Keeping one direction of a positive remainder for a quadratic-plus-sextic potential in four dimensions

(a) A particle in four dimensions has H = −∇² + V with V = r⁶ − 2r² (ħ²/2m = 1). E₀ is its lowest energy. Compare V with a solvable potential, then improve that bound by the Cauchy–Schwarz inequality.
(b) E₀ is its lowest energy with angular momentum ℓ = 2. The rest is as in (a).

Bounds are rounded outwards (lower ones down, upper ones up). Percentages come from the rounded numbers as printed.

(a) The ground state has no node, so work among radial states. Here ∇²ψ = ψ″ + 3ψ′/r, with weight r³.

With the harmonic potential V₀ = 9r², H₀ has levels eₙ = 3(4n + 4). It has φ = e^(−3r²/2) at energy e₀ = 12 and a gap Δ = 12 above it. The remainder P = V − V₀ + 113/8 is nonnegative,
  V − V₀ + 113/8 = r⁶ − 11r² + 113/8 = (r² − 2)²(r² + 2) + 2(r² − 7/4)² ≥ 0
and dropping it gives E₀ ≥ 12 − 113/8 = −17/8.

Keep instead P ≥ |Pφ⟩⟨Pφ|/⟨P⟩ and H₀ ≥ e₀ + Δ(1 − |φ⟩⟨φ|). Their sum exceeds e₀ by at least the lower eigenvalue δ of a 2 × 2 matrix on the span of φ and Pφ, with trace Δ + ⟨P²⟩/⟨P⟩ and determinant Δ⟨P⟩. Averaging over the normalized φ², ⟨rⁿ⁺²⟩/⟨rⁿ⟩ = (n + 4)/6, so ⟨r²⟩ = 2/3, ⟨r⁴⟩ = 2/3, ⟨r⁶⟩ = 8/9, ⟨r⁸⟩ = 40/27 and ⟨r¹²⟩ = 560/81. Then
  ⟨P⟩ = ⟨r⁶ − 11r² + 113/8⟩ = 8/9 − 22/3 + 113/8 = 553/72
  ⟨P²⟩ = ⟨r¹² − 22r⁸ + 113r⁶/4 + 121r⁴ − 1243r²/4 + 12769/64⟩ = 560/81 − 880/27 + 226/9 + 242/3 − 1243/6 + 12769/64 = 375569/5184
  trace = 12 + (375569/5184)/(553/72) = 853361/39816 and determinant = 553/6
so E₀ ≥ −17/8 + δ = −17/8 + 853361/79632 − √((853361/79632)² − 553/6) > 3.82. From above, φ itself gives E₀ ≤ −17/8 + 553/72 = 50/9 < 5.56.

Take ψ = (1 + r²)φ with φ = e^(−3r²/2), so that ψ′/φ = −3r³ − r. With ⟨r¹⁰⟩ = 80/27 as well,
  norm = ⟨r⁴ + 2r² + 1⟩ = 2/3 + 4/3 + 1 = 3
  kinetic = ⟨9r⁶ + 6r⁴ + r²⟩ = 8 + 4 + 2/3 = 38/3
  potential = ⟨r¹⁰ + 2r⁸ − r⁶ − 4r⁴ − 2r²⟩ = 80/27 + 80/27 − 8/9 − 8/3 − 4/3 = 28/27
and E₀ ≤ (38/3 + 28/27)/3 = 370/81 < 4.57.

So 3.82 ≤ E₀ ≤ 4.57, a gap of 14% of the zero-point energy (5.53). Numerically (uncertified) E₀ ≈ 4.445. On the same scale the lower bounds −2.13 and 3.82 miss it by 119% and 11%, and the upper bounds 5.56 and 4.57 by 20% and 2.3%. The projection recovers 90% of what dropping P lost.

(b) Writing ψ = r²Yf(r), with Y a spherical harmonic, makes f a radial function in 8 dimensions, with ∇²f = f″ + 7f′/r and weight r⁷.

With the harmonic potential V₀ = 9r², H₀ has levels eₙ = 3(4n + 8). It has φ = e^(−3r²/2) at energy e₀ = 24 and a gap Δ = 12 above it. The remainder P = V − V₀ + 113/8 is nonnegative,
  V − V₀ + 113/8 = r⁶ − 11r² + 113/8 = (r² − 2)²(r² + 2) + 2(r² − 7/4)² ≥ 0
and dropping it gives E₀ ≥ 24 − 113/8 = 79/8.

Averaging over the normalized φ², ⟨rⁿ⁺²⟩/⟨rⁿ⟩ = (n + 8)/6, so ⟨r²⟩ = 4/3, ⟨r⁴⟩ = 20/9, ⟨r⁶⟩ = 40/9, ⟨r⁸⟩ = 280/27 and ⟨r¹²⟩ = 2240/27. Then
  ⟨P⟩ = ⟨r⁶ − 11r² + 113/8⟩ = 40/9 − 44/3 + 113/8 = 281/72
  ⟨P²⟩ = ⟨r¹² − 22r⁸ + 113r⁶/4 + 121r⁴ − 1243r²/4 + 12769/64⟩ = 2240/27 − 6160/27 + 1130/9 + 2420/9 − 1243/3 + 12769/64 = 59515/1728
  trace = 12 + (59515/1728)/(281/72) = 140443/6744 and determinant = 281/6
so E₀ ≥ 79/8 + δ = 79/8 + 140443/13488 − √((140443/13488)² − 281/6) > 12.43. From above, φ itself gives E₀ ≤ 79/8 + 281/72 = 124/9 < 13.78.

Take f = (1 + 5r²)φ with φ = e^(−2r²), so that f′/φ = 6r − 20r³. Averaging over the normalized φ², ⟨rⁿ⁺²⟩/⟨rⁿ⟩ = (n + 8)/8, so ⟨r²⟩ = 1, ⟨r⁴⟩ = 5/4, ⟨r⁶⟩ = 15/8, ⟨r⁸⟩ = 105/32 and ⟨r¹⁰⟩ = 105/16. Then
  norm = ⟨25r⁴ + 10r² + 1⟩ = 125/4 + 10 + 1 = 169/4
  kinetic = ⟨400r⁶ − 240r⁴ + 36r²⟩ = 750 − 300 + 36 = 486
  potential = ⟨25r¹⁰ + 10r⁸ − 49r⁶ − 20r⁴ − 2r²⟩ = 2625/16 + 525/16 − 735/8 − 25 − 2 = 78
and E₀ ≤ (486 + 78)/(169/4) = 2256/169 < 13.35.

So 12.43 ≤ E₀ ≤ 13.35, a gap of 6.4% of the height above the bottom of the well (14.3). Numerically (uncertified) E₀ ≈ 13.247. On the same scale the lower bounds 9.87 and 12.43 miss it by 24% and 5.7%, and the upper bounds 13.78 and 13.35 by 3.7% and 0.72%. The projection recovers 76% of what dropping P lost.